Raising a lower bound with dressed operators: 12 electrons in 8 orbitals of disulfur monoxide

Disulfur monoxide (OS₂, SMILES O=S=S, with its heavy atoms numbered from the left). It lies in the xy plane. Bond lengths in Å: O–S2 1.45; S2–S3 1.91. We keep 12 electrons in 8 delocalized RHF/6-31G* orbitals, named by their main parts, and freeze the other 28. Filled in the mean field: 1 = σ(O–S2), 2 = σ(O–S2) − sp(S2) − p(O), 3 = πz(O–S2) + πz(S2–S3), 4 = sp(S2) − p(O), 5 = p(S3), 6 = πz(O–S2) − πz(S2–S3). Empty: 7 = πz*(O–S2–S3), 8 = σ*(O–S2).

Let a_p and b_p remove an up and a down electron from orbital p, and E_pq = a_p†a_q + b_p†b_q. Then H = Σ h_pq E_pq + ½ Σ (pq|rs) (E_pq E_rs − δ_qr E_ps) is defined by these rounded integrals, with h_pq = h_qp and (pq|rs) = (qp|rs) = (rs|pq). Any others are set to zero. That can drop small repulsion integrals, apart from their mean field, which we add to h. With that and the rounding, this H is only a model of the active space. Energies are in millihartree.
h11 = −6089, h22 = −4577, h33 = −4791, h44 = −4950, h55 = −3378, h66 = −3820, h77 = −4052, h88 = −4442, h12 = −319, h14 = 132, h15 = −168, h18 = −320, h24 = −315, h25 = −245, h28 = −309, h36 = −498, h37 = −147, h45 = −82, h48 = 168, h58 = −331, h67 = −605
(11|11) = 781, (11|22) = 455, (11|33) = 533, (11|44) = 575, (11|55) = 238, (11|66) = 328, (11|77) = 411, (11|88) = 598, (22|22) = 500, (22|33) = 384, (22|44) = 394, (22|55) = 250, (22|66) = 285, (22|77) = 368, (22|88) = 432, (33|33) = 469, (33|44) = 474, (33|55) = 239, (33|66) = 321, (33|77) = 384, (33|88) = 458, (44|44) = 621, (44|55) = 220, (44|66) = 314, (44|77) = 371, (44|88) = 493, (55|55) = 436, (55|66) = 339, (55|77) = 289, (55|88) = 254, (66|66) = 360, (66|77) = 331, (66|88) = 317, (77|77) = 372, (77|88) = 386, (88|88) = 519
(12|12) = 63, (13|13) = 63, (14|14) = 55, (16|16) = 13, (17|17) = 20, (18|18) = 122, (23|23) = 23, (24|24) = 86, (25|25) = 20, (27|27) = 35, (28|28) = 55, (34|34) = 20, (36|36) = 90, (37|37) = 96, (38|38) = 25, (47|47) = 16, (48|48) = 32, (56|56) = 16, (58|58) = 23, (67|67) = 100, (78|78) = 21
(11|12) = 84, (11|14) = −49, (11|15) = 48, (11|18) = 62, (11|24) = 69, (11|25) = 59, (11|28) = 82, (11|36) = 119, (11|37) = 27, (11|45) = 15, (11|48) = −44, (11|58) = 70, (11|67) = 125, (22|12) = −21, (22|14) = 15, (22|18) = −12, (22|24) = −51, (22|25) = 42, (22|28) = −14, (22|36) = 14, (22|37) = −52, (22|48) = 17, (22|58) = 36, (22|67) = 72, (33|12) = 42, (33|14) = −19, (33|15) = 23, (33|18) = 39, (33|24) = 47, (33|25) = 35, (33|28) = 43, (33|36) = 89, (33|37) = 28, (33|45) = 12, (33|48) = −26, (33|58) = 45, (33|67) = 104, (44|12) = 62, (44|14) = −49, (44|15) = 37, (44|18) = 108, (44|24) = 99, (44|25) = 47, (44|28) = 61, (44|36) = 132, (44|37) = 81, (44|45) = 27, (44|48) = −41, (44|58) = 56, (44|67) = 127, (55|14) = 14, (55|25) = −39, (55|36) = −50, (55|58) = −43, (55|67) = −74, (66|12) = 24, (66|18) = 22, (66|24) = 17, (66|37) = 30, (66|67) = −22, (77|25) = 16, (77|28) = 13, (77|36) = 20, (77|58) = 17, (77|67) = 39, (88|12) = 47, (88|14) = −25, (88|15) = 28, (88|18) = 50, (88|24) = 33, (88|25) = 39, (88|28) = 41, (88|36) = 77, (88|37) = 13, (88|48) = −24, (88|58) = 52, (88|67) = 97
(12|15) = 22, (12|18) = 52, (12|24) = 55, (12|28) = 24, (12|36) = 36, (12|37) = 43, (12|45) = 12, (12|67) = 15, (13|16) = 22, (13|26) = 14, (13|27) = 26, (13|47) = −12, (13|68) = 12, (13|78) = 31, (14|18) = −24, (14|28) = −12, (14|36) = −25, (14|37) = −20, (14|48) = 30, (14|67) = −14, (15|18) = 26, (15|24) = 20, (15|28) = 13, (15|36) = 20, (15|37) = 18, (15|67) = 13, (17|23) = 15, (17|27) = −13, (17|38) = 20, (18|24) = 50, (18|28) = 33, (18|36) = 59, (18|37) = 77, (18|45) = 13, (18|48) = −17, (18|58) = 15, (18|67) = 33, (23|27) = −19, (23|47) = 14, (24|28) = 45, (24|36) = 55, (24|37) = 63, (24|45) = 18, (24|48) = −17, (24|67) = 23, (25|28) = 14, (25|36) = 23, (25|58) = 16, (25|67) = 31, (26|27) = 15, (27|34) = 13, (27|47) = −13, (28|36) = 40, (28|37) = 32, (28|48) = −14, (28|58) = 12, (28|67) = 19, (36|37) = 63, (36|45) = 13, (36|48) = −19, (36|58) = 27, (36|67) = 70, (37|45) = 14, (37|48) = −15, (37|67) = 13, (58|67) = 38

E₀ is the lowest energy of this finite-basis H for 12 electrons with total spin 0. ⟨H⟩ is linear in the moments γ_pq = ⟨E_pq⟩ and Γ(pq|rs) = ⟨E_pq E_rs⟩ − δ_qr γ_ps, the spin-free one- and two-electron reduced density matrices (RDMs). As H is real, we can take the state to be real, with γ_pq = γ_qp and Γ(pq|rs) = Γ(rs|pq) = Γ(qp|sr). Minimizing ⟨H⟩ over all values of the moments that meet a chosen set of necessary conditions is a semidefinite program, and gives a lower bound (the variational 2-RDM method, or bootstrap).

Our operators are the excitations E_pq, the triplet excitations M_pq = √6 b_p†a_q, the singlet pairs S_pq = b_q a_p + b_p a_q, the triplet pairs T_pq = √6 a_q a_p, the hole pairs S† and T†, and c_p = √2 a_p and c†. The square roots only clear fractions. Averaging a state over all directions of its spin leaves γ and Γ unchanged, so we always do so, for trial states too. Then γ and Γ determine the averages of our operators' products. Normal ordering gives
⟨S_pq†S_rs⟩ = Γ(pr|qs) + Γ(ps|qr)
⟨T_pq†T_rs⟩ = Γ(pr|qs) − Γ(ps|qr)
For holes, add 2δ_pq w_rs + 2δ_rs w_pq − δ_ps w_rq − δ_rq w_ps to each Γ(pq|rs), where w = δ − γ.

The N-representability conditions that we impose are:
- Sum rules, two for the number of electrons and one for the total spin: Σ γ_pp = 12, Σ_r Γ(pq|rr) = 11γ_pq and Σ_r Γ(pr|rq) = −4γ_pq.
- Box bounds: 0 ≤ γ_pp ≤ 2, 0 ≤ Γ(pp|qq) ≤ 4, and any other γ is within ±1 and Γ within ±2.
- ⟨A†A⟩ ≥ 0 for each single operator A above.
- The square O†O has ⟨O†O⟩ ≥ 0 for every real combination O of the operators in a chosen basis, so that their moment matrix ⟨A†B⟩ is positive semidefinite. It has a block for each type of operator, and the constant 1 counts as type E. Complete blocks give the P (S, T), Q (S†, T†) and G (E, M) conditions.

This H is small enough to diagonalize, so we do that first. To make a trial state, we take the main kets of the exact lowest state, and optimize and round their amplitudes. This trial state, which we don't normalize, gives an upper bound. In its kets, pq creates the singlet pair a_p†b_q† + a_q†b_p†, and pp creates a_p†b_p†.
ψ = 200|11 22 33 44 55 66⟩ − 44|11 22 33 44 55 77⟩ − 19|11 22 44 55 66 77⟩ − 13|11 22 37 44 55 66⟩ − 9|22 33 44 55 66 88⟩ − 7|11 22 33 44 58 67⟩ + 6|11 22 36 44 55 77⟩ − 5|11 33 44 55 66 77⟩ − 5|11 33 44 55 66 88⟩ − 5|18 22 37 44 55 66⟩ + 4|11 22 33 44 58 66⟩ − 4|11 22 33 55 66 77⟩ − 4|11 22 33 55 66 88⟩ − 4|11 22 44 55 66 88⟩ − 4|11 28 37 44 55 66⟩ + 3|11 22 33 44 58 77⟩ − 3|11 22 33 44 66 88⟩ + 3|11 22 37 48 55 66⟩ − 3|11 22 44 58 66 77⟩ − 3|11 24 33 55 66 77⟩ − 3|11 28 33 44 55 67⟩ + 3|12 33 44 55 66 88⟩ + 3|13 22 44 55 66 78⟩ − 3|18 22 33 44 55 67⟩ − 2|11 22 33 44 55 67⟩ + 2|11 22 36 44 58 77⟩ − 2|11 24 33 55 66 88⟩ + 2|11 25 33 44 66 88⟩ + 2|11 28 33 44 55 66⟩ + 2|11 28 36 44 55 77⟩ − 2|14 22 33 55 66 88⟩ + 2|15 22 33 44 66 88⟩ − 2|18 22 33 44 55 77⟩ + 2|18 22 36 44 55 77⟩ + 2|22 33 44 55 77 88⟩ + |11 22 33 44 67 88⟩ − |11 22 36 48 55 77⟩ + |11 33 44 55 77 88⟩ − |12 33 44 55 66 77⟩ − |22 33 44 55 66 77⟩ + |22 44 55 66 77 88⟩
Its energy is U ≈ −31611.075, and its correlation energy, counted from its first ket, is 66. The orbitals hold 1.99, 1.99, 1.96, 2.00, 1.99, 1.90, 0.14 and 0.03 electrons. By the gap we mean U minus the lower bound, and by a gain or loss a rise or fall of the lower bound. We also solve with complete blocks beforehand, and use that bound and E₀ to judge our progress and decide when to stop.

We start with these operators in the basis:
Complete blocks: E, M
The bound is then −31648.5.

The solver's cost grows with the size of the moment matrix, so here we add dressed operators: fixed combinations of up to 6 terms, each of which takes only one row. To find candidates, we take the matrix that each block would have if it were complete, as 1 − θ times its value at the minimizer plus θ times its value in ψ. We search it for small submatrices with a negative eigenvalue, and round the lowest eigenvectors of the most promising. There are three ways to use each: imposing only its own square, adding it to the basis as one operator, so that it can mix with the others in its block, and adding each of its terms separately. Each way includes the one before. At each step we try each candidate as one operator, and keep the one that gains most. Afterwards we compare the three ways for the winner and a random sample of the others. Choices are made before rounding, and ties or very near ties are broken arbitrarily. Gains, losses and computed bounds follow from the rounded gaps, so a very small gain or loss shows as zero. Moments, matrix entries, weights and other diagnostics are each rounded from unrounded values, so they can disagree in the last digits, or show as zero when small. Numbers are computed in floating point unless they are called proved. Proved bounds are rounded outwards, and the windows between them come from the printed numbers, as do percentages. By the minimizer we mean the optimal moments, taken near their analytic centre if they aren't unique.

The dual solution is a certificate: it writes ⟨H⟩ as the bound plus nonnegative terms, such as weighted squares. A term's slack is its value in ψ, so the slacks add up to the gap and show where the bound, or ψ, falls short. In a tight certificate, an operator's square can therefore have a large weight only if the operator nearly annihilates ψ. A certificate's split into squares isn't unique, so squares that we quote in different places can come from different splits. If a square averages to −v at the minimizer, forcing it up to zero should raise the bound by about kv²/2, where k is its stiffness. A new operator often gains more than that, since it allows other squares too. One extra solve gives the stiffness of every square: 1/k = gᵀ(∇²Φ)⁻¹g, where g is the gradient of that average with respect to the independent moments, and Φ = −μ Σ log det is the interior-point solver's barrier, summed over the blocks and scalar inequalities, at the central path's point with μ = gap/200.

Step 1. The gap is 37.4. We try 12 candidates, and show 5.
Slack in each block or other part of the certificate, leaving out any that rounds to zero: single operators 1.3, E 25.6, M 10.5.
Terms with most slack, taking at most one from each block: the square of E55 + 0.75 E66 + 0.59 E77 − 5.23 + … with weight 222 has 9; the square of M27 − 0.86 M17 − 0.41 M38 + 0.38 M78 + … with weight 12 has 1.8.
The off-diagonal moments that lower the minimizer's energy most, relative to ψ, are γ37 = −0.06 (−0.11 in ψ; coefficient −294 in ⟨H⟩, counting every term with this moment), Γ(37|37) = −0.31 (−0.18 in ψ; coefficient 96 in ⟨H⟩) and Γ(37|73) = −0.21 (−0.09 in ψ; coefficient 96 in ⟨H⟩).
The minimizer has Γ(36|36) = −0.07 (0.04 in ψ; coefficient 90 in ⟨H⟩), Γ(66|66) = 1.74 (1.89 in ψ), Γ(37|37) = −0.31 (−0.18 in ψ; coefficient 96 in ⟨H⟩), γ33 = 1.93, γ66 = 1.84, γ77 = 0.30, Γ(33|33) = 1.88, Γ(67|67) = −0.47 and Γ(77|77) = 0.26. For O = S66† + 0.9 S33† + 0.4 S77†,
⟨O†O⟩ = [4 − 4γ66 + 2Γ(66|66)] + 0.81[4 − 4γ33 + 2Γ(33|33)] + 0.16[4 − 4γ77 + 2Γ(77|77)] + 3.6Γ(36|36) + 1.6Γ(67|67) + 1.44Γ(37|37) = 0.12 + 0.03 + 0.53 − 0.25 − 0.75 − 0.45 = −0.77, against 0.037 in ψ.
θ | O | ⟨O†O⟩ | in ψ | k | kv²/2 | gain from its square | as one operator | as separate terms
0 | S66† + 0.9 S33† + 0.7 S44† + 0.5 S77† + 0.4 S11† | −1.4 | 0.13 | 5.2 | 5.1 | 7.2 | 7.2 | 8.4
0 | S66† + 0.9 S33† + 0.4 S77† | −0.77 | 0.037 | 18 | 5.3 | 5.3 | 5.3 | 5.5
0 | S66† + 0.9 S33† + 0.7 S44† + 0.5 S77† | −1.2 | 0.13 | 5.6 | 4.0 | 6.1 | 6.1 | 7.0
0 | S44† + 0.1 S77† | −0.064 | 0.025 | 650 | 1.3 | 1.0 | 1.0 | 1.0
0 | T27† − 0.9 T47† | −0.11 | 0.022 | 56 | 0.3 | 0.7 | 0.7 | 0.9
We keep S66† + 0.9 S33† + 0.7 S44† + 0.5 S77† + 0.4 S11†. To see why S66† and S77† go together, note that S66†|11 22 33 44 55 77⟩ = S77†|11 22 33 44 55 66⟩. These kets have amplitudes −44 and 200 in ψ, so they cancel in S66† + 0.22 S77†. Its square averages to 0.0039 in ψ, against 0.18 for S66† alone.

Step 2. The gap is 30.2. We try 13 candidates, and show 6.
The minimizer has Γ(11|11) = 1.967 (1.983 in ψ) and Γ(18|18) = −0.13 (−0.09 in ψ; coefficient 122 in ⟨H⟩). For A = S11† and B = S88†,
⟨A†A⟩ = 4 − 4γ11 + 2Γ(11|11) = 0
⟨A†B⟩ = 2Γ(18|18) = −0.27, ⟨B†B⟩ = 4 − 4γ88 + 2Γ(88|88) = 3.83
So O = A + 0.1B has ⟨O†O⟩ = −0.016, against 0.012 in ψ.
θ | O | ⟨O†O⟩ | in ψ | k | kv²/2 | gain from its square | as one operator | as separate terms
0 | S88 + 0.1 S11 + 0.1 S22 + 0.1 S44 + 0.06 S33 | −0.025 | 0.075 | 490 | 0.2 | 0.3 | 0.3 | 0.5
0 | S11† + 0.1 S88† | −0.016 | 0.012 | 2900 | 0.4 | 0.3 | 0.7 | 1.3
0 | S22† + 0.7 S33† + 0.7 S66† + 0.6 S11† + 0.4 S77† + 0.2 S88† | −0.44 | 0.16 | 12 | 1.2 | 2.1 | 2.5 | 5.7
0.7 | S22† + 0.9 S66† + 0.8 S33† + 0.6 S11† + 0.3 S77† + 0.1 S88† | −0.44 | 0.007 | 9.4 | 0.9 | 1.9 | 2.4 | 5.7
0.7 | T67† − 0.9 T37† | −0.088 | 0.0028 | 28 | 0.1 | 0.3 | 0.3 | 0.3
0 | T17† + 0.4 T38† | −0.026 | 0.010 | 1200 | 0.4 | 0.4 | 0.4 | 0.4
We keep S22† + 0.7 S33† + 0.7 S66† + 0.6 S11† + 0.4 S77† + 0.2 S88†. Since S11† puts an electron into the nearly full σ(O–S2), it nearly annihilates ψ, and its square averages to only 0.0080 there.

Step 3. The gap is 27.66. We try 12 candidates, and show 5.
Slack by part: single operators 1.1, E 17.1, M 7.4, S† 2.1.
Terms with most slack: the square of E55 + 0.71 E66 + 0.64 E22 − 5.41 + … with weight 234 has 6; the square of S66† + 0.95 S33† + 0.68 S22† + 0.62 S11† + … with weight 12 has 2.1.
Off the diagonal, the energy is lowered most by Γ(33|67) = −0.10 (−0.03 in ψ; coefficient 208 in ⟨H⟩), γ37 = −0.06 (−0.11 in ψ; coefficient −294 in ⟨H⟩) and Γ(36|44) = −0.09 (−0.04 in ψ; coefficient 264 in ⟨H⟩).
The minimizer has Γ(11|11) = 1.968 (1.983 in ψ). For A = S11† and B = S88†,
⟨A†A⟩ = 4 − 4γ11 + 2Γ(11|11) = 0
⟨A†B⟩ = 2Γ(18|18) = −0.25, ⟨B†B⟩ = 4 − 4γ88 + 2Γ(88|88) = 3.83
So O = A + 0.06B has ⟨O†O⟩ = −0.016, against 0.0011 in ψ.
θ | O | ⟨O†O⟩ | in ψ | k | kv²/2 | gain from its square | as one operator | as separate terms
0 | S44† + 0.8 S22† + 0.7 S11† − 0.6 S66† + 0.2 S88† | −0.30 | 0.10 | 22 | 1.0 | 1.67 | 1.89 | 3.17
0 | S44† − S55† − 0.6 S66† | −0.17 | 0.047 | 8.3 | 0.12 | 0.25 | 0.45 | 2.76
0.7 | S66† − 0.6 S12† − 0.6 S24† + 0.6 S55† − 0.5 S67† + 0.2 S77† | −0.28 | 0.008 | 18 | 0.71 | 1.44 | 1.47 | 4.97
0.7 | S66† − 0.9 S24† − 0.8 S12† + 0.3 S77† | −0.23 | 0.019 | 24 | 0.63 | 1.14 | 1.15 | 3.07
0 | S11† + 0.06 S88† | −0.016 | 0.0011 | 3200 | 0.41 | 0.30 | 0.32 | 0.34
We keep S44† + 0.8 S22† + 0.7 S11† − 0.6 S66† + 0.2 S88†. Since S22† puts an electron into the nearly full orbital 2, it nearly annihilates ψ, and its square averages to only 0.0047 there.

Step 4. The gap is 25.77. We try 11 candidates, and show 4.
The minimizer has Γ(55|66) = 3.69 (3.79 in ψ) and Γ(56|65) = −1.85 (−1.90 in ψ; coefficient 16 in ⟨H⟩). For A = T56† and B = T78†,
⟨A†A⟩ = 6 − 3γ55 − 3γ66 + Γ(55|66) − Γ(56|65) = 0
⟨A†B⟩ = Γ(57|68) − Γ(58|67) = 0.30, ⟨B†B⟩ = 6 − 3γ77 − 3γ88 + Γ(77|88) − Γ(78|87) = 5.28
So O = A − 0.06B has ⟨O†O⟩ = −0.017, against 0.0059 in ψ.
θ | O | ⟨O†O⟩ | in ψ | k | kv²/2 | gain from its square | as one operator | as separate terms
0 | S66† − 0.6 S12† − 0.6 S24† + 0.6 S55† − 0.5 S67† + 0.3 S77† | −0.26 | 0.018 | 14 | 0.47 | 1.09 | 1.13 | 4.41
0 | S24† − S66† + 0.7 S12† − 0.6 S33† − 0.4 S77† | −0.29 | 0.044 | 15 | 0.63 | 1.35 | 1.59 | 3.47
0.7 | T67† − 0.9 T37† | −0.077 | 0.0028 | 31 | 0.09 | 0.25 | 0.25 | 0.25
0 | T56† − 0.06 T78† | −0.017 | 0.0059 | 2300 | 0.33 | 0.33 | 0.33 | 0.34
We keep S24† − S66† + 0.7 S12† − 0.6 S33† − 0.4 S77†.

Step 5. The gap is 24.18. We try 10 candidates, and show 4.
The minimizer has Γ(33|44) = 3.84 (3.92 in ψ) and Γ(44|66) = 3.72 (3.80 in ψ). For A = T34† and B = T46†,
⟨A†A⟩ = 6 − 3γ33 − 3γ44 + Γ(33|44) − Γ(34|43) = 0
⟨A†B⟩ = 3γ36 + Γ(34|46) − Γ(36|44) = 0.036, ⟨B†B⟩ = 6 − 3γ44 − 3γ66 + Γ(44|66) − Γ(46|64) = 0
So O = A − B has ⟨O†O⟩ = −0.072, against 0.0015 in ψ.
θ | O | ⟨O†O⟩ | in ψ | k | kv²/2 | gain from its square | as one operator | as separate terms
0.7 | S66† + 0.9 S55† − 0.5 S67† − 0.4 S12† + 0.2 S77† | −0.19 | 0.006 | 13 | 0.23 | 0.49 | 0.50 | 2.68
0 | T17† + 0.4 T38† | −0.017 | 0.010 | 1300 | 0.19 | 0.21 | 0.21 | 0.22
0 | T56† − 0.06 T78† | −0.017 | 0.0059 | 2100 | 0.30 | 0.30 | 0.30 | 0.30
0 | T34† − T46† | −0.072 | 0.0015 | 49 | 0.13 | 0.39 | 0.39 | 0.41
We keep S66† + 0.9 S55† − 0.5 S67† − 0.4 S12† + 0.2 S77†.

Step 6. The gap is 23.68. We try 12 candidates, and show 5.
The minimizer has Γ(33|44) = 3.84 (3.92 in ψ) and Γ(36|44) = −0.08 (−0.04 in ψ; coefficient 264 in ⟨H⟩). For A = T34† and B = T46†,
⟨A†A⟩ = 6 − 3γ33 − 3γ44 + Γ(33|44) − Γ(34|43) = 0
⟨A†B⟩ = 3γ36 + Γ(34|46) − Γ(36|44) = 0.037, ⟨B†B⟩ = 6 − 3γ44 − 3γ66 + Γ(44|66) − Γ(46|64) = 0
So O = A − B has ⟨O†O⟩ = −0.074, against 0.0015 in ψ.
θ | O | ⟨O†O⟩ | in ψ | k | kv²/2 | gain from its square | as one operator | as separate terms
0 | S55† − 0.9 S66† − 0.8 S33† − 0.7 S44† + 0.6 S37† − 0.4 S77† | −0.22 | 0.030 | 10 | 0.24 | 0.44 | 0.75 | 4.26
0.7 | S55† − 0.9 S33† − 0.8 S66† − 0.3 S77† | −0.12 | 0.007 | 28 | 0.20 | 0.35 | 0.60 | 2.18
0 | S67† + 0.9 S36† + 0.5 S33† − 0.4 S66† | −0.10 | 0.005 | 93 | 0.47 | 1.06 | 1.33 | 3.43
0 | T34† − T46† | −0.074 | 0.0015 | 50 | 0.14 | 0.44 | 0.44 | 0.45
0 | T34† − 0.8 T46† − 0.5 T26† + 0.4 T35† | −0.10 | 0.001 | 37 | 0.19 | 0.51 | 0.51 | 0.65
We keep S67† + 0.9 S36† + 0.5 S33† − 0.4 S66†.

Step 7. The gap is 22.35. We try 12 candidates, and show 5.
The minimizer has Γ(33|55) = 3.84 (3.92 in ψ) and Γ(33|44) = 3.86 (3.92 in ψ). For A = T34† and B = T35†,
⟨A†A⟩ = 6 − 3γ33 − 3γ44 + Γ(33|44) − Γ(34|43) = 0
⟨A†B⟩ = −3γ45 + Γ(33|45) − Γ(34|53) = −0.029, ⟨B†B⟩ = 6 − 3γ33 − 3γ55 + Γ(33|55) − Γ(35|53) = 0.001
So O = A + B has ⟨O†O⟩ = −0.057, against 0.0026 in ψ.
θ | O | ⟨O†O⟩ | in ψ | k | kv²/2 | gain from its square | as one operator | as separate terms
0 | S66† + 0.9 S33† + 0.3 S77† | −0.064 | 0.0033 | 210 | 0.43 | 0.58 | 1.39 | 2.16
0 | S55† − 0.7 S33† − 0.1 S77† | −0.051 | 0.0049 | 43 | 0.06 | 0.15 | 0.96 | 2.08
0.7 | S33† − 0.9 S55† + 0.8 S66† + 0.3 S77† | −0.13 | 0.005 | 34 | 0.29 | 0.51 | 1.20 | 2.42
0 | T56† + 0.7 T23† − 0.6 T34† + 0.4 T46† − 0.1 T78† | −0.084 | 0.022 | 20 | 0.07 | 0.21 | 0.21 | 1.22
0 | T34† + T35† | −0.057 | 0.0026 | 38 | 0.06 | 0.14 | 0.14 | 0.15
We keep S66† + 0.9 S33† + 0.3 S77†.

Step 8. The gap is 20.96. We try 11 candidates, and show 5.
The minimizer has γ77 = 0.21 (0.14 in ψ). For A = T17† and B = T38†,
⟨A†A⟩ = 6 − 3γ11 − 3γ77 + Γ(11|77) − Γ(17|71) = 0.010
⟨A†B⟩ = Γ(13|78) − Γ(18|73) = −0.064, ⟨B†B⟩ = 6 − 3γ33 − 3γ88 + Γ(33|88) − Γ(38|83) = 0.15
So O = A + 0.4B has ⟨O†O⟩ = −0.017, against 0.010 in ψ.
θ | O | ⟨O†O⟩ | in ψ | k | kv²/2 | gain from its square | as one operator | as separate terms
0 | S88 + 0.06 S22 + 0.05 S11 + 0.05 S44 + 0.04 S55 + 0.03 S33 | −0.014 | 0.018 | 770 | 0.08 | 0.20 | 0.20 | 0.20
0 | S14† − S55† + 0.9 S36† + 0.6 S33† + 0.6 S66† + 0.3 S77† | −0.17 | 0.030 | 10 | 0.14 | 0.26 | 0.33 | 1.57
0.7 | S56† + 0.9 S13† + 0.4 S23† − 0.4 S35† + 0.1 S78† | −0.083 | 0.0005 | 79 | 0.27 | 0.72 | 0.72 | 1.47
0 | T17† + 0.4 T38† | −0.017 | 0.010 | 1400 | 0.20 | 0.30 | 0.30 | 0.30
0 | T34† − T46† | −0.064 | 0.0015 | 70 | 0.14 | 0.43 | 0.43 | 0.44
We keep S56† + 0.9 S13† + 0.4 S23† − 0.4 S35† + 0.1 S78†. Note that S13†|13 22 44 55 66 78⟩ = −2 S78†|11 22 33 44 55 66⟩ and S13†|18 22 37 44 55 66⟩ = S78†|11 22 33 44 55 66⟩. In ψ, |13 22 44 55 66 78⟩, |18 22 37 44 55 66⟩ and |11 22 33 44 55 66⟩ have amplitudes 3, −5 and 200, so they cancel in S13† + 0.055 S78†. Its square averages to 0.00025 in ψ, against 0.0058 for S13† alone.

Step 9. The gap is 20.24. We try 12 candidates, and show 5.
Off the diagonal, the energy is lowered most by Γ(33|67) = −0.11 (−0.03 in ψ; coefficient 208 in ⟨H⟩), Γ(44|67) = −0.08 (−0.03 in ψ; coefficient 254 in ⟨H⟩) and Γ(11|67) = −0.08 (−0.03 in ψ; coefficient 250 in ⟨H⟩).
The minimizer has Γ(55|55) = 1.92 (1.99 in ψ) and Γ(57|57) = 0.10 (0.00 in ψ; coefficient 0 in ⟨H⟩). For A = S55†, B = S36† and C = S77†,
⟨A†A⟩ = 4 − 4γ55 + 2Γ(55|55) = 0
⟨A†B⟩ = 2Γ(35|65) = 0.014, ⟨B†B⟩ = 2 − γ33 − γ66 + Γ(33|66) + Γ(36|63) = 0.01
⟨A†C⟩ = 2Γ(57|57) = 0.20, ⟨B†C⟩ = 2Γ(37|67) = −0.13, ⟨C†C⟩ = 4 − 4γ77 + 2Γ(77|77) = 3.51
So O = A − 0.7B − 0.1C has ⟨O†O⟩ = −0.038, against 0.025 in ψ.
θ | O | ⟨O†O⟩ | in ψ | k | kv²/2 | gain from its square | as one operator | as separate terms
0 | S37† + 0.8 S55† − 0.7 S22† + 0.7 S24† + 0.5 S12† − 0.2 S77† | −0.13 | 0.054 | 23 | 0.19 | 0.33 | 1.23 | 3.41
0 | S55† − 0.7 S36† − 0.1 S77† | −0.038 | 0.025 | 47 | 0.03 | 0.07 | 0.18 | 1.26
0.7 | S56† − 0.7 S13† − 0.4 S57† | −0.034 | 0.0006 | 160 | 0.09 | 0.31 | 0.31 | 0.38
0 | T56† − 0.06 T78† | −0.019 | 0.0059 | 3100 | 0.56 | 0.48 | 0.48 | 0.49
0.7 | T34† − 0.7 T46† − 0.6 T26† + 0.5 T35† | −0.10 | 0.001 | 45 | 0.23 | 0.70 | 0.70 | 1.01
We keep S37† + 0.8 S55† − 0.7 S22† + 0.7 S24† + 0.5 S12† − 0.2 S77†.

Step 10. The gap is 19.01. We try 12 candidates, and show 5.
Slack by part: single operators 0.8, E 11.3, M 4.1, S† 2.8.
Terms with most slack: the square of E55 + 0.68 E66 + 0.6 E77 − 5.15 + … with weight 225 has 4.6; the square of S22† + 0.68 S44† + 0.62 S33† − 0.61 S24† + … with weight 26 has 2.5.
The minimizer has Γ(55|66) = 3.71 (3.79 in ψ) and Γ(56|65) = −1.86 (−1.90 in ψ; coefficient 16 in ⟨H⟩). For A = T56† and B = T78†,
⟨A†A⟩ = 6 − 3γ55 − 3γ66 + Γ(55|66) − Γ(56|65) = 0
⟨A†B⟩ = Γ(57|68) − Γ(58|67) = 0.32, ⟨B†B⟩ = 6 − 3γ77 − 3γ88 + Γ(77|88) − Γ(78|87) = 5.34
So O = A − 0.06B has ⟨O†O⟩ = −0.019, against 0.0059 in ψ.
θ | O | ⟨O†O⟩ | in ψ | k | kv²/2 | gain from its square | as one operator | as separate terms
0 | S88 + 0.06 S11 + 0.06 S22 + 0.05 S44 + 0.04 S55 | −0.0065 | 0.020 | 800 | 0.02 | 0.05 | 0.05 | 0.05
0.7 | S11† + 0.7 S66† + 0.5 S14† + 0.5 S36† + 0.2 S77† + 0.04 S88† | −0.10 | 0.005 | 46 | 0.23 | 0.29 | 0.51 | 2.20
0 | T17† + 0.4 T38† | −0.017 | 0.010 | 1400 | 0.20 | 0.22 | 0.22 | 0.22
0 | T56† − 0.06 T78† | −0.019 | 0.0059 | 2800 | 0.51 | 0.43 | 0.43 | 0.43
0 | T46† − 0.9 T34† + 0.5 T26† + 0.4 T23† | −0.11 | <0.001 | 64 | 0.39 | 1.11 | 1.11 | 1.15
We keep T46† − 0.9 T34† + 0.5 T26† + 0.4 T23†. The operator T23† − 1.5 T34† puts an electron into the combination of orbitals φ2 + 1.5φ4 (where φ_p is orbital p), which already holds 2.00 electrons. So its square averages to only 0.000069 in ψ, against 0.0027 for T23† alone.

Step 11. The gap is 17.90. We try 14 candidates, and show 5.
The minimizer has γ88 = 0.047 (0.025 in ψ). For A = T18† and B = T28†,
⟨A†A⟩ = 6 − 3γ11 − 3γ88 + Γ(11|88) − Γ(18|81) = 0
⟨A†B⟩ = −3γ12 + Γ(12|88) − Γ(18|82) = −0.017, ⟨B†B⟩ = 6 − 3γ22 − 3γ88 + Γ(22|88) − Γ(28|82) = 0
So O = A + B has ⟨O†O⟩ = −0.034, against 0.0047 in ψ.
θ | O | ⟨O†O⟩ | in ψ | k | kv²/2 | gain from its square | as one operator | as separate terms
0.7 | S11† + 0.7 S66† − 0.3 S67† + 0.2 S77† + 0.05 S88† | −0.072 | 0.0070 | 68 | 0.18 | 0.22 | 0.44 | 1.86
0 | T56† − 0.06 T78† | −0.020 | 0.0059 | 3200 | 0.64 | 0.58 | 0.60 | 0.61
0 | T18† + T28† | −0.034 | 0.0047 | 400 | 0.23 | 0.65 | 0.65 | 0.85
0 | T56† + 0.5 T13† + 0.5 T23† + 0.4 T35† − 0.1 T78† | −0.072 | 0.011 | 81 | 0.21 | 0.50 | 0.52 | 1.09
0.7 | T56† + 0.5 T13† + 0.5 T23† + 0.4 T35† − 0.07 T78† | −0.070 | 0.0019 | 83 | 0.20 | 0.51 | 0.53 | 1.09
We keep T18† + T28†.

Step 12. The gap is 17.25. We try 14 candidates, and show 6.
The minimizer has Γ(55|66) = 3.71 (3.79 in ψ) and Γ(11|33) = 3.87 (3.91 in ψ). For A = S56† and B = S13†,
⟨A†A⟩ = 2 − γ55 − γ66 + Γ(55|66) + Γ(56|65) = 0
⟨A†B⟩ = Γ(15|36) + Γ(16|35) = 0.019, ⟨B†B⟩ = 2 − γ11 − γ33 + Γ(11|33) + Γ(13|31) = 0.003
So O = A − 0.9B has ⟨O†O⟩ = −0.032, against 0.0017 in ψ.
θ | O | ⟨O†O⟩ | in ψ | k | kv²/2 | gain from its square | as one operator | as separate terms
0 | S88 + 0.06 S11 + 0.05 S22 + 0.05 S44 + 0.04 S55 | −0.0083 | 0.017 | 900 | 0.03 | 0.08 | 0.08 | 0.08
0.7 | S11† + 0.7 S66† − 0.3 S67† + 0.2 S77† + 0.05 S88† | −0.069 | 0.0070 | 70 | 0.17 | 0.20 | 0.41 | 1.70
0.7 | S56† + 0.7 S34† − 0.6 S13† | −0.049 | 0.0015 | 86 | 0.10 | 0.30 | 0.31 | 0.46
0 | S56† − 0.9 S13† | −0.032 | 0.0017 | 310 | 0.16 | 0.30 | 0.30 | 0.32
0 | T56† − 0.06 T78† | −0.020 | 0.0059 | 3200 | 0.64 | 0.50 | 0.50 | 0.51
0.7 | T56† + 0.9 T35† − 0.7 T16† − 0.7 T26† − 0.5 T57† | −0.13 | 0.003 | 22 | 0.19 | 0.41 | 0.41 | 0.65
We keep T56† − 0.06 T78†. Note that T56†|11 22 33 44 58 67⟩ = −T78†|11 22 33 44 55 66⟩. These kets have amplitudes −7 and 200 in ψ, so they cancel in T56† − 0.035 T78†. Its square averages to 0.0022 in ψ, against 0.0087 for T56† alone.

With 12 dressed operators, the bound is −31627.83 and the gap is 16.75. We stop here to keep the program small. The operators' squares alone would leave a gap of 21.59, and their separate terms (26 operators) would leave 13.18.
For comparison, a greedy search with up to 12 plain operators, which also adds many operators at once and prunes them, picks these, with the gap after each: S33†, S66† and S77† → 31.9; S11†, S22†, S44† and S88† → 24.49; S24† → 22.66; S36† and S67† → 19.99; S37† → 19.07; S12† → 17.92.

Completing every block, which gives all of P, Q and G, would leave a gap of 4.78. Adding the T1 and T2 conditions as well, ⟨O†O + OO†⟩ ≥ 0 for every cubic O, would leave 1.242.

The sum-of-squares certificate for the conditions that we chose, rounded to rational numbers and verified in exact arithmetic, proves E₀ ≥ −31627.83. These are some of its main squares:
weight | operator | slack
435 | E18 − 0.24 E22 − 0.21 E77 + 1.6 + … | 1.1
255 | E55 − 0.57 E67 + 0.55 E66 − 4.23 + … | 2.9
138 | E28 + 0.24 E11 − 0.22 E22 + 0.21 + … | 0.7
113 | M18 + 0.14 M28 + 0.11 M11 + 0.1 M88 + … | 0.5
100 | E37 − 0.56 E22 − 0.48 E88 + 2.98 + … | 1.0
98 | E78 + 0.52 E31 + 0.34 E13 + 0.19 E32 + … | 0.6

With the trial state, we have proved −31627.83 ≤ E₀ ≤ −31611.07, a window of 16.76, or 25% of ψ's correlation energy. Our earlier diagonalization gave E₀ ≈ −31612.14, so the lower bound is off by 15.69 and the upper by 1.07.